An infinite octahedral (1T) layer of HgCl₂, with a cell of 7.5 bohr and model ions

The sheet has two axes of 7.5 bohr at 120°, and each cell holds Hg at (0, 0, 0) and Cl at ±(1/3, 2/3, 2.8), given as two fractions of those axes and a height z in bohr. The atoms are clamped model ions, with Z = 2, r_c = 1 for Hg, and Z = 7, r_c = 0.74 for Cl. They repel as point charges, and attract an electron by −Z[erf(2r/r_c + 2) + erf(2r/r_c − 2)]/2r. Electrons, N = 16 per cell, move in all of three-dimensional space with kinetic energy p²/2 and repulsion 1/r (atomic units). Bound the ground-state energy per cell, e, in the limit of large periodic supercells. Then do the same for a second geometry (sheet of corner-sharing squares), with N = 16. That sheet has two perpendicular axes of 9.7 bohr, and each cell holds Hg at (0, 0, 0) and Cl at (1/2, 0, 0), (0, 1/2, 0), given as two fractions of those axes and a height z in bohr.

Bounds are rounded outwards (lower ones down, upper ones up). Gaps, percentages and bounds on energy differences come from the printed numbers.

From below. Replace the repulsion by erf(r/s)/r with s = 1.4, which is smaller and has a positive Fourier transform. Its energy then lies above its tangent at any reference charge (Onsager). Neutralize each ion by Gaussian clouds ∝ exp(−r²/w²), with the charges Hg 2 (w = 3); Cl 7 (w = 1.5). The electrons become independent, and a cloud of charge q adds q erf(r/√(w² + s²))/r to its ion's potential, which makes it short-ranged:

r | 0.4 | 0.8 | 2 | 3 | 4
Hg | 0.45 | −0.046 | −0.39 | −0.13 | −0.044
Cl | 2.1 | −1.5 | −0.59 | −0.090 | −0.010

The constants per cell are −N/(s√π) = −6.448 for the electrons' self-energy, −22.259 for the clouds', and 0.765 from the leftover repulsions Σqq′ erfc(d/√(w² + w′² + s²))/d between sites at distance d. They come from these pairs, at unrounded d:

pair | d | number per cell | energy
Hg–Cl | 5.157 | 6 | 0.730
Cl–Cl | 7.079 | 3 | 0.002
Hg–Hg | 7.500 | 3 | 0.028
Cl–Cl | 7.500 | 6 | 0.001
Hg–Cl | 9.102 | 6 | 0.004
others | – | – | 0.0001

Neumann walls can only lower the levels, so cut space at a centred slab of thickness 15. Outside it the potential exceeds −0.0022, so nothing there lies below the Fermi level, −0.208. Each screened ion's potential is negative from the walls on, so adding its mirror images lowers the potential inside and makes it periodic. Those bands are certified with 2012 cosine and plane waves, where a Schur complement for the others costs 0.073, and on 64 k-points, where concavity in k costs 0.039. With both allowances they sum to at least −6.125, and the occupied ones, with all but the farthest waves' part of that complement, are:

band | near k = 0 | sampled range | electrons | energy
1 | −0.811 | −0.811 to −0.804 | 2 | −1.613
2 | −0.804 | −0.804 to −0.803 | 2 | −1.606
3 | −0.283 | −0.294 to −0.282 | 2 | −0.573
4 | −0.214 | −0.268 to −0.214 | 2 | −0.509
5 | −0.214 | −0.255 to −0.214 | 2 | −0.474
6 | −0.214 | −0.238 to −0.214 | 2 | −0.454
7 | −0.208 | −0.221 to −0.208 | 2 | −0.430
8 | −0.208 | −0.214 to −0.208 | 2 | −0.422
The energies total −6.081. Concavity, the farthest waves and rounding take off another 0.044.

From above. Take Bloch orbitals that vanish on the walls (1891 waves, periodic parts frozen around each of 16 k-points). Confining the electric field to the slab can only raise its energy (Thomson), which bounds the electrostatics by an Ewald sum over mirror images, whose cores only repel. The freezing damps exchange at separation r by no more than a factor 1 − (r/14)², and what lies beyond is negative and dropped.

trial state | kinetic | ions and Hartree ≤ | exchange ≤ | e ≤ | time
unpolarized | 9.741 | −33.250 | −5.239 | −28.74 | 12 s

The lower bound depends on the clouds as follows, each with its own s. The sums list the three constants in the order above, and gaps are relative to the trial state's exchange energy.

clouds | s | constants + bands | e ≥ | gap to −28.74, over 5.239 | time
points (w = 0) | 2.1 | −4.299 − 27.403 + 0.008 − 5.980 | −37.68 | 171% | 15 s
Hg 2 (w = 3); Cl 7 (w = 1.5) | 1.4 | −6.448 − 22.259 + 0.765 − 6.125 | −34.07 | 102% | 14 s
Hg 1 (w = 3.1) + 1 (w = 3); Cl 3.7 (w = 1.6) + 3.3 (w = 1.5) | 1.4 | −6.448 − 21.728 + 0.833 − 6.731 | −34.08 | 102% | 14 s

At fixed clouds, s trades two losses, measured here in the best trial state: the dropped repulsion erfc(r/s)/r, mirror images included, and the energy of the density's fluctuations about its mean.

s | dropped repulsion | fluctuations | constants + bands | e ≥
0.63 | 0.493 | 9.51 | −14.329 − 25.512 + 0.554 − 1.406 | −40.70
0.98 | 1.19 | 4.84 | −9.211 − 24.180 + 0.628 − 2.543 | −35.31
1.4 | 2.36 | 2.61 | −6.448 − 22.259 + 0.765 − 6.125 | −34.07
1.8 | 3.71 | 1.63 | −5.015 − 20.363 + 0.956 − 10.472 | −34.90
2.1 | 4.81 | 1.21 | −4.299 − 19.000 + 1.147 − 13.862 | −36.02

The walls can also be moved in. The spreads are the electrons' uncertified rms z.

slab | potential outside ≥ | e ≥ (Neumann) | spread | e ≤ (Dirichlet) | spread
11 | −0.17 | −34.33 | 2.99 | −28.41 | 2.80
13 | −0.023 | −34.10 | 2.94 | −28.70 | 2.88
15 | −0.0022 | −34.07 | 2.91 | −28.74 | 2.91

So −34.07 ≤ e ≤ −28.74, a gap of 0.333 per electron. Per cell it is 102% of the trial exchange energy and 19% of the upper bound's size. Narrowing the slab to 11 costs 0.26 below and 0.33 above. At s = 1.4 the two losses make up 44.3% and 49.0% of the gap, and the band sum's allowances 2.1%, which leaves 4.6% for the rest.

The second sheet. With s = 1.4 and the clouds Hg 2 (w = 3.2); Cl 7 (w = 1.5), the pair terms include 0.822 from 4 Hg–Cl at 4.850, 0.004 from 4 Cl–Cl at 6.859 and 0.003 from 2 Hg–Hg at 9.700. In a slab of 12, the floor outside is −0.0052 and the bands fill to −0.184:

band | parity | near k = 0 | sampled range | electrons | energy
1 | even in z | −0.815 | −0.815 to −0.810 | 2 | −1.625
2 | even in z | −0.806 | −0.810 to −0.806 | 2 | −1.617
3 | even in z | −0.290 | −0.339 to −0.290 | 2 | −0.622
4 | even in z | −0.279 | −0.279 to −0.244 | 2 | −0.528
5 | even in z | −0.212 | −0.243 to −0.212 | 2 | −0.457
6 | odd in z | −0.230 | −0.230 to −0.217 | 2 | −0.446
7 | odd in z | −0.208 | −0.217 to −0.208 | 2 | −0.426
8 | even in z | −0.203 | −0.208 to −0.184 | 2 | −0.401
The energies total −6.122. Concavity, the farthest waves and rounding take off another 0.067.

trial state | kinetic | ions and Hartree ≤ | exchange ≤ | e ≤ | time
unpolarized | 9.731 | −33.254 | −5.239 | −28.76 | 10 s

clouds | s | constants + bands | e ≥ | gap to −28.76, over 5.239 | time
points (w = 0) | 2.1 | −4.299 − 27.403 + 0.013 − 5.984 | −37.68 | 170% | 18 s
Hg 2 (w = 3.2); Cl 7 (w = 1.5) | 1.4 | −6.448 − 22.230 + 0.830 − 6.189 | −34.04 | 101% | 22 s

s | dropped repulsion | fluctuations | constants + bands | e ≥
0.63 | 0.491 | 9.51 | −14.329 − 25.480 + 0.650 − 1.534 | −40.70
0.98 | 1.18 | 4.84 | −9.211 − 24.149 + 0.713 − 2.677 | −35.33
1.4 | 2.35 | 2.61 | −6.448 − 22.230 + 0.830 − 6.189 | −34.04
1.8 | 3.68 | 1.63 | −5.015 − 20.337 + 0.986 − 10.518 | −34.89
2.1 | 4.75 | 1.20 | −4.299 − 18.975 + 1.140 − 13.873 | −36.01

slab | potential outside ≥ | e ≥ (Neumann) | spread | e ≤ (Dirichlet) | spread
7 | −0.16 | −34.20 | 1.20 | −28.54 | 1.11
10 | −0.019 | −34.05 | 1.17 | −28.74 | 1.21
12 | −0.0052 | −34.04 | 1.16 | −28.76 | 1.23

So −34.04 ≤ e ≤ −28.76, a gap of 0.330 per electron. Per formula unit, the second energy minus the first lies between −5.30 and 5.31, though the upper bounds alone differ by −0.02.